Rydberg blockade on a 19-site patch of the kagome lattice, at detuning Δ = 6

19 atoms sit on a triangular grid of spacing 1 (dots are empty):
   .   1   .   2   .
 3   4   5   6   7   8
   9   .  10   .  11
12  13  14  15  16  17
   .  18   .  19   .
A radius of 1.3 blockades 30 pairs. No such pair may be doubly excited. In units of half the Rabi frequency, H = −Σ σˣᵢ − Δk on the allowed configurations, where k counts excited atoms and Δ = 6. Bound the lowest energy E₀.

Bounds, including those on Hψ/ψ, ⟨k⟩ and the cliques' levels, are rounded outwards (lower ones down, upper ones up). Widths come from the printed bounds.

Keeping the blockade only inside the cliques {1}, {2}, {3,4,9}, {5,6,10}, {7,8,11}, {12}, {13,14,18}, {15,16,19}, {17} enlarges the space, which can only lower the energy. Each clique is then a superatom whose drive grows as √size, with lowest level −(6 + √(36 + 4×3))/2 > −6.465 and −(6 + √(36 + 4×1))/2 > −6.163, so E₀ ≥ −5×6.465 − 4×6.163 = −56.977.

Off-diagonal elements are ≤ 0, so E₀ ≥ min Hψ/ψ for any ψ > 0 (Barta). The N(k) configurations with k excitations leave at most F(k) atoms free to be excited. Take ψ = 3ᵏ. Then Hψ/ψ (last column) is lowest for an excited set that leaves the most free:
k | N | such a set | its free atoms | F | −k/3 − 6k − 3F ≥
0 | 1 | {} | {1…19} | 19 | −57
1 | 19 | {1} | {2,3,6…19} | 16 | −54.34
2 | 141 | {1,3} | {2,6,7,8,10…19} | 14 | −54.67
3 | 523 | {1,3,12} | {2,6,7,8,10,11,14…19} | 12 | −55
4 | 1037 | {1,3,12,18} | {2,6,7,8,10,11,15,16,17,19} | 10 | −55.34
5 | 1107 | {1,2,3,8,12} | {10,14…19} | 7 | −52.67
6 | 623 | {1,2,3,8,12,17} | {10,14,15,18,19} | 5 | −53
7 | 177 | {1,2,3,8,10,12,18} | {16,17,19} | 3 | −53.34
8 | 23 | {1,2,3,8,10,12,17,18} | {19} | 1 | −53.67
9 | 1 | {1,2,3,8,10,12,17,18,19} | {} | 0 | −57
So this ψ gives E₀ ≥ −57.00. From above, ψ = 15ᵏ weights the rows by N×225ᵏ, mostly k = 8 (9.2%) and k = 9 (90.4%). The unrounded weights give ⟨k⟩ ≥ 8.901, so E₀ ≤ −(6 + 2/15)⟨k⟩ ≤ −54.59.

Now let ψ be any function of k. Barta gives E₀ ≥ −55.62 if every ratio r(k) = ψ(k+1)/ψ(k) has F(k)r(k) ≤ 55.62 − 6k − k/r(k−1). Rounding each down:
  r(0) = 55.62/19 → 2.927
  r(1) = (55.62 − 6 − 1/2.927)/16 → 3.079
  r(2) = (55.62 − 12 − 2/3.079)/14 → 3.069
  r(3) = (55.62 − 18 − 3/3.069)/12 → 3.053
  r(4) = (55.62 − 24 − 4/3.053)/10 → 3.03
  r(5) = (55.62 − 30 − 5/3.03)/7 → 3.424
  r(6) = (55.62 − 36 − 6/3.424)/5 → 3.573
  r(7) = (55.62 − 42 − 7/3.573)/3 → 3.886
  r(8) = (55.62 − 48 − 8/3.886)/1 → 5.561
and finally 55.62 − 54 − 9/5.561 ≈ 0.0016 ≥ 0. This is a tridiagonal eigenproblem with squared off-diagonals (k+1)F(k) = 19, 32, 42, 48, 50, 42, 35, 24, 9. Rayleigh's upper bound replaces F(k) by its mean (k+1)N(k+1)/N(k), giving 19, 2²×141/19 ≈ 29.7, 3²×523/141 ≈ 33.4, 4²×1037/523 ≈ 31.7, 5²×1107/1037 ≈ 26.7, 6²×623/1107 ≈ 20.3, 7²×177/623 ≈ 13.9, 8²×23/177 ≈ 8.32, 9²×1/23 ≈ 3.52.

Or each excited atom brings its own factor:
atoms | neighbours | factor | true occupation ≈
1, 2, 18, 19 | 1: {4,5} | 5.92 | 0.97
3, 8, 12, 17 | 3: {4,9} | 5.93 | 0.97
4, 7, 13, 16 | 4: {1,3,5,9} | 0.16 | <0.0001
5, 6, 14, 15 | 5: {1,4,6,10} | 0.31 | <0.0001
9, 11 | 9: {3,4,12,13} | 0.16 | <0.0001
10 | 10: {5,6,14,15} | 5.92 | 0.97
Of the 3652 configurations, none is worse than the first of these three:
  none excited, all free: −5×5.92 − 4×5.93 − 6×0.16 − 4×0.31 ≥ −55.520
  {1,2,3,8,10,12,17,18,19} excited, none free: −54 − 5/5.92 − 4/5.93 ≥ −55.520
  {3,12} excited, {1,2,5,6,7,8,10,11,14…19} free: −12 − 2/5.93 − 5×5.92 − 4×0.31 − 3×0.16 − 2×5.93 ≥ −55.518
So E₀ ≥ −55.520, against −57.00 with one factor.

Barta's and Rayleigh's bounds, each optimized separately, with parameters counted after symmetry and widths relative to the 1.461556 that driving provably gains below −54:
  ψ(k), from the two tridiagonal eigenvalues (9 parameters): [−55.6187, −54.5975], 70%
  a factor per excited atom (6 parameters): [−55.5185, −55.4615], 3.9%
  × a function of k (14 parameters, 0.1 s): [−55.4677, −55.4615], 0.42%
  × a factor per free atom (18 parameters, 0.3 s): [−55.461620, −55.461556], 0.0044%
  × pair factors at distance 2 in the blockade graph (27 parameters, 0.6 s): [−55.461594, −55.461556], 0.0026%
  eigenvector (all 3652 configurations): [−55.461557, −55.461556]

Eigenvectors also give E₀ ≥ −53.2719 at Δ = 5.75 and −57.6558 at 6.25. By concavity in Δ, the ground state's ⟨k⟩ lies between 4(55.461556 − 53.2719) = 8.758624 and 4(57.6558 − 55.461556) = 8.776976. So a measurement finds the one maximum independent set with probability ≥ ⟨k⟩ − 8 ≥ 0.758624 (numerically 0.79).